The one-dimensional soft-Coulomb model of He₃³⁺

Three electrons on a continuous line repel by w(r) = 1/√(r² + 2.25), in atomic units. Fixed nuclei of charges 2, 2 and 2 at x = −2.25, −0.75 and 2.25 attract each with v(x) = −2/√((x + 2.25)² + 2.25) − 2/√((x + 0.75)² + 2.25) − 2/√((x − 2.25)² + 2.25). E is the lowest doublet, and E′ the lowest quartet. Nuclear repulsion is not included.

Bounds, including those on v and orbital energies, are rounded outwards (lower ones down, upper ones up). Gaps come from the printed numbers.

Cutting the line at ±10 with Neumann conditions can only lower E, and v ≥ −0.629 outside. With one, two or three electrons out there, their repulsion dropped and the rest bounded as below, the energy is at least −4.752 − 0.629 = −5.381, −2.631 − 2 × 0.629 = −3.889 or −3 × 0.629 = −1.887. So a lower bound for |x| < 10 holds on the whole line, up to −5.381.

At the nuclei, v(−2.25) = −4/3 − 2/√4.5 − 2/√22.5 = −2.698, v(−0.75) = −2/√4.5 − 4/3 − 2/√11.25 = −2.872 and v(2.25) = −2/√22.5 − 2/√11.25 − 4/3 = −2.351. Inside the cuts, orbitals 1 to 4 have energies of at least −2.631, −2.211, −1.866, −1.487. Dropping w gives E ≥ −2 × 2.631 − 2.211 = −7.473.

A preliminary trial state gives E ≤ −6.24. Bazley's inequality w ≥ P[P(w + c)⁻¹P]⁻¹P − c holds for any projection P and shift c > 0. If P keeps the orbital products with energy under the cutoff −6.24 + 3c, all others stay at or above −6.24, and a finite matrix gives the bound. Projected singly, the pairs in the orbitals (1,1,2), even or odd under exchange, would trade means for harmonic means:
pair | number | ⟨w⟩ | 1/⟨1/(w + 0.2)⟩ − 0.2
(1,1) even | 1 | 0.528 | 0.505
(1,2) odd | 1.5 | 0.417 − 0.063 ≈ 0.354 | 0.334
(1,2) even | 0.5 | 0.417 + 0.063 ≈ 0.480 | 0.446
First order is about −7.473 + 0.528 + 1.5 × 0.354 + 0.5 × 0.480 ≈ −6.174. The cutoff −5.64 keeps 26 doublets and gives −6.252. The best trial state's main configurations in the first eight orbitals have these uncertified weights.
orbitals | energy | in that matrix's lowest state | in the best trial state
(1,1,2) | −2 × 2.631 − 2.211 = −7.473 | 0.8662 | 0.8644
(1,1,3) | −2 × 2.631 − 1.866 = −7.128 | 0.0682 | 0.0679
(1,2,3) | −2.631 − 2.211 − 1.866 = −6.708 | 0.0350 | 0.0359
(1,1,4) | −2 × 2.631 − 1.487 = −6.749 | 0.0257 | 0.0264
(1,2,2) | −2.631 − 2 × 2.211 = −7.053 | 0.0019 | 0.0016
(1,2,4) | −2.631 − 2.211 − 1.487 = −6.329 | 0.0011 | 0.0013
(2,2,3) | −2 × 2.211 − 1.866 = −6.288 | 0.0005 | 0.0007
all others | – | 0.0014 | 0.0018

Rayleigh–Ritz with walls at ±10 gives upper bounds, and gaps are relative to w's effect, 1.22.
c | cutoff | Neumann states | lower | upper | gap | time
0.2 | −5.64 | 26 | −6.2511 | −6.2475 | 0.30% | 50 ms
0.5 | −4.74 | 85 | −6.24889 | −6.24816 | 0.060% | 60 ms
1 | −3.24 | 308 | −6.24846 | −6.24835 | 0.0090% | 0.12 s
2 | −0.24 | 1332 | −6.2483867 | −6.2483792 | 0.00061% | 1.2 s
So −6.2483867 ≤ E ≤ −6.2483792. Removing electrons in turn (the least spin is lowest, by Lieb–Mattis) leaves He₃⁴⁺ in [−4.75171, −4.75170], costing 1.4966692 to 1.4966867, then He₃⁵⁺ in [−2.63011, −2.63010], costing 2.12159 to 2.12161.

The same method encloses the other state.
state | bound without w (inside the cuts) | main orbitals and weight | lower | upper | minus E
lowest quartet | −6.708 | (1,2,3), 95% | −5.7346942 | −5.7346909 | [0.5136850, 0.5136958]

Moving the three nuclei gives:
spacings | nuclear repulsion | that plus E | E′ − E
0.5, 2 | 4w(0.5) + 4w(2) + 4w(2.5) = 5.5018 | [−1.58502, −1.58496] | [0.85934, 0.85943]
1, 2.5 | 4w(1) + 4w(2.5) + 4w(3.5) = 4.6412 | [−2.02033, −2.02028] | [0.67429, 0.67436]
1.5, 3 | 4w(1.5) + 4w(3) + 4w(4.5) = 3.92146171 | [−2.3269250, −2.3269174] | [0.5136850, 0.5136958]
2, 3.5 | 4w(2) + 4w(3.5) + 4w(5.5) = 3.3521 | [−2.51412, −2.51404] | [0.37963, 0.37975]
3, 4.5 | 4w(3) + 4w(4.5) + 4w(7.5) = 2.5588 | [−2.66251, −2.66240] | [0.18033, 0.18049]
The total falls at each step outwards.